Three proposed lower bounds for 9 electrons (7 up, 2 down) in a 3D trap

In the 3D continuum and in oscillator units, 9 electrons (7 up, 2 down) have H = Σ (pᵢ² + rᵢ²)/2 + Σ 3/(4rᵢⱼ), with 36 pairs. E is the lowest energy.
Test these claims.
(a) Keep 0.7 of the trap with the kinetic energy, which scales the energy without repulsion, 47/2, and 0.3 with the repulsion, for a classical minimum: E ≥ (47/2)·√0.7 + 0.3^(1/3)·40.5/6.75^(1/3).
(b) The oscillator shells give at least 47/2, and by convexity the classical potential energy is at least 40.5/6.75^(1/3), so E ≥ 47/2 + 40.5/6.75^(1/3).
(c) Use 1/r ≥ 3/(2·2.7) − r²/(2·2.7³). Each electron's 8 partners reduce its spring constant by 6/2.7³, and the terms rᵢ·rⱼ average to zero, so E ≥ (47/2)·√(1 − 6/2.7³) + 40.5/2.7.

Final and intermediate bounds are rounded outwards (lower ones down, upper ones up) unless marked otherwise, with their coefficients rounded in the safe direction. Gaps come from the printed bounds.

1. A determinant. Fill the unit oscillator's orbitals, labelled by Cartesian quanta: (0,0,0) (1,0,0) (0,1,0) (0,0,1) (1,1,0) (1,0,1) (0,1,1) for spin up; (0,0,0) (0,1,0) for spin down. The pair distribution follows from the form factors ⟨a|e^(ik·r)|b⟩, quoted without e^(−x/2), where x = k²/2. Each mode contributes the Laguerre polynomial Lₙ(y) on the diagonal, and the squared modulus (m!/n!)y^(n−m)[Lₘ^(n−m)(y)]² between m < n quanta, with y half the square of that component of k.
Averaged over directions, the square of the diagonal form factors' sum is 81 − 60x + 14.8x² − 4x³/3 + x⁴/21.
Exchange removes the sum of all squared moduli, 7 + 2.2x² − 2x³/35 + x⁴/21 (spin up) and 2 + x²/5 (spin down).
Halving the rest, Σ⟨e^(ik·rᵢⱼ)⟩ = (36 − 30x + 6.2x² − 67x³/105)e^(−x). By Fourier transformation, xʲe^(−x) adds to ⟨rˢ⟩ the Gaussian's value times (−s/2)(1 − s/2)…(j − 1 − s/2).
In Σ⟨1/rᵢⱼ⟩ the powers of x count as 1, 1/2, 3/4, 15/8 times √(2/π), which gives (36 − 15 + 4.65 − 67/56)·√(2/π) ≤ 19.512.
No particle can lose a quantum, so the centre of mass is in its ground state, and the relative motion has the oscillator energy 10 + 12 = 22, half of it kinetic.

2. The upper bound. Stretching only the relative coordinates by t gives ⟨H⟩ ≤ 3/2 + 11/t² + 11t² + 14.634/t. At t = 1.15, E ≤ 37.10.

3. A bound that holds. 1/r is convex in r², so 1/r ≥ 3/(2d) − r²/(2d³) for any d > 0, which leaves a solvable oscillator. The sum of rᵢⱼ² is the particle number times the sum of squared distances from the centre of mass, so only the relative modes soften, to a frequency Ω. Here Ω² = 1 − 6.75/d³ and the constant is 40.5/d. Filling shells, the relative modes give at least 22Ω. At and near the optimized d:
d = 2.4: Ω = √(1 − 6.75/2.4³) ≥ 0.7153 and E ≥ 3/2 + 22·0.7153 + 40.5/2.4 ≥ 34.11
d = 2.6: Ω = √(1 − 6.75/2.6³) ≥ 0.7848 and E ≥ 3/2 + 22·0.7848 + 40.5/2.6 ≥ 34.34
d = 3.3: Ω = √(1 − 6.75/3.3³) ≥ 0.9012 and E ≥ 3/2 + 22·0.9012 + 40.5/3.3 ≥ 33.59

4. The claims.
(a) comes to 34.00 (rounded down), and is sound. The trap is at least Σ rᵢⱼ²/18, and each of the 36 terms 0.3r²/18 + 3/(4r) is bounded by its own minimum.
(b) comes to 44.92 (rounded down), and is false: the trial state lies at least 7.82 below it. Both numbers use the whole trap.
(c) comes to about 34.59, which the bounds here don't decide. The argument fails. Σ rᵢ·rⱼ over pairs can be as low as −Σ rᵢ²/2, which replaces 8 by 9 for the relative modes.

Result: 34.34 ≤ E ≤ 37.10. Relative to the trial energy's rise above the free level, 37.10 − 47/2 = 13.6, the gaps are 20.3% (tangent) and 22.8% (claim (a)).